Free energy of a sixteen-vertex model on the square lattice

Each edge of the infinite square lattice is empty (0) or carries a bond (1). A vertex has Boltzmann weight 1 with no bond, one bond or three bonds; 2 with two bonds in line; and is otherwise forbidden. Bound κ = lim Z^(1/N), where Z sums these weights on a rectangle of N vertices, with the outgoing edges free. The free energy per vertex is −kT ln κ.

Bounds are rounded outwards (lower ones down, upper ones up), and the gaps between them come from the printed numbers.

Let λₙ and μₙ be the growth factors of Z per row on an open strip and on a cylinder, with rows of n vertices. Building Z column by column instead uses a matrix S that is symmetric, because the weights are mirror symmetric. Rayleigh's principle for S, with half of a strip as trial vector, gives κ^(n−m) ≥ λₙ/λₘ for even m < n, and tr Sⁿ gives κⁿ ≤ μₙ for even n (Calkin–Wilf).

Each growth factor is the top eigenvalue of a transfer matrix T, in which a row stands for the n edges that lead to the next. Rows equivalent under spatial symmetry form one class. Entry (i, j) sums the weights of all rows of class j that can follow one of class i. Rows that are forbidden, or that nothing can follow, are left out.

With no vertices a row is one free edge, so λ₀ = 2.
Strip of 1, on 0, 1: T = [5 2; 2 4], so λ₁ = (9 + √17)/2 ≈ 6.5616.
Strip of 2, on 00, 01, 11: T = [13 10 2; 5 11 4; 2 8 10] has the characteristic factor x³ − 34x² + 297x − 630, so λ₂ ≈ 21.601.
Cylinder of 2, joined both ways round, on 00, 01, 11: T = [7 6 2; 3 6 2; 2 4 6] has the characteristic factor x² − 17x + 56, so μ₂ = (17 + √65)/2 ≈ 12.531.
Strip of 3, on 000, 001, 010, 011, 101, 111: T = [34 26 13 10 5 2; 13 28 5 11 9 4; 13 10 20 18 2 4; 5 11 9 27 4 10; 5 18 2 8 17 10; 2 8 4 20 10 24] maps (47, 33, 32, 29, 26, 28) to (3348, 2360, 2267, 2053, 1847, 1998), so 2053/29 ≤ λ₃ ≤ 2360/33. Numerically, λ₃ ≈ 71.169.
Cylinder of 3, on 000, 001, 011, 111: T = [18 21 9 2; 7 16 10 2; 3 10 15 6; 2 6 18 14] maps (53, 34, 31, 36) to (2019, 1297, 1180, 1372), so 1180/31 ≤ μ₃ ≤ 1297/34. Numerically, μ₃ ≈ 38.106.
Strip of 4, on 0000, 0001, 0010, 0011, 0101, 0110, 0111, 1001, 1011, 1111: T = [89 68 68 26 26 13 10 13 10 2; 34 73 26 28 28 5 11 23 18 4; 34 26 64 28 25 20 18 5 11 4; 13 28 28 61 18 9 27 9 27 10; 13 28 25 18 40 9 27 9 21 10; 13 10 40 18 18 53 46 2 8 10; 5 11 18 27 27 23 65 4 20 24; 13 46 10 18 18 2 8 41 34 10; 5 18 11 27 21 4 20 17 53 24; 2 8 8 20 20 10 48 10 48 58] maps (49, 34, 32, 29, 25, 27, 26, 25, 23, 26) to (11471, 8006, 7525, 6755, 5824, 6350, 6148, 5822, 5413, 6086), so 5822/25 ≤ λ₄ ≤ 6148/26. Numerically, λ₄ ≈ 234.56.
Cylinder of 4, on 0000, 0001, 0011, 0101, 0111, 1111: T = [47 72 28 14 12 2; 18 47 26 13 14 2; 7 26 37 8 26 6; 7 26 16 20 26 6; 3 14 26 13 44 14; 2 8 24 12 56 34] maps (49, 31, 26, 24, 26, 31) to (5973, 3753, 3165, 2907, 3147, 3768), so 3147/26 ≤ μ₄ ≤ 5973/49. Numerically, μ₄ ≈ 121.38.

Each eigenvalue lies between a Rayleigh quotient and the largest ratio (Tv)ᵢ/vᵢ of a positive vector (Collatz–Wielandt), and what follows uses those enclosures unrounded, or the exact values. The table skips some odd n, takes the best m, and gives the least gap so far in ln κ over the estimated entropy, Δ ≈ 0.975 per vertex.
n | m | κ ≥ | κ ≤ | gap/Δ | time
1 | 0 | 3.2807 | – | – | <0.01 s
2 | 0 | 3.2863 | 3.5400 | 7.6% | <0.01 s
3 | 2 | 3.2947 | – | 7.4% | <0.01 s
4 | 2 | 3.2953 | 3.3192 | 0.74% | <0.01 s
5 | 4 | 3.2963 | – | 0.71% | <0.01 s
6 | 4 | 3.2965 | 3.3001 | 0.11% | <0.01 s
8 | 6 | 3.29683 | 3.29750 | 0.021% | <0.01 s
10 | 8 | 3.29692 | 3.29708 | 0.0050% | <0.01 s
12 | 10 | 3.296955 | 3.296990 | 0.0011% | 0.03 s
14 | 12 | 3.2969635 | 3.2969724 | 0.00028% | 0.1 s
16 | 14 | 3.2969660 | 3.2969684 | 7.5×10⁻⁵% | 0.6 s

Altogether 1.19300265 ≤ ln κ ≤ 1.19300338. With all weights raised to the powers 1 ∓ 0.002, μ₁₆ gives κ ≤ 3.2955336 and κ ≤ 3.2984057. As ln κ is convex in that power, chords to κ ≥ 3.2969660 bound its slope, the mean log weight per vertex: 0.2172 ≤ ⟨ln w⟩ ≤ 0.2183. So the entropy has 0.9747 ≤ ln κ − ⟨ln w⟩ ≤ 0.9759.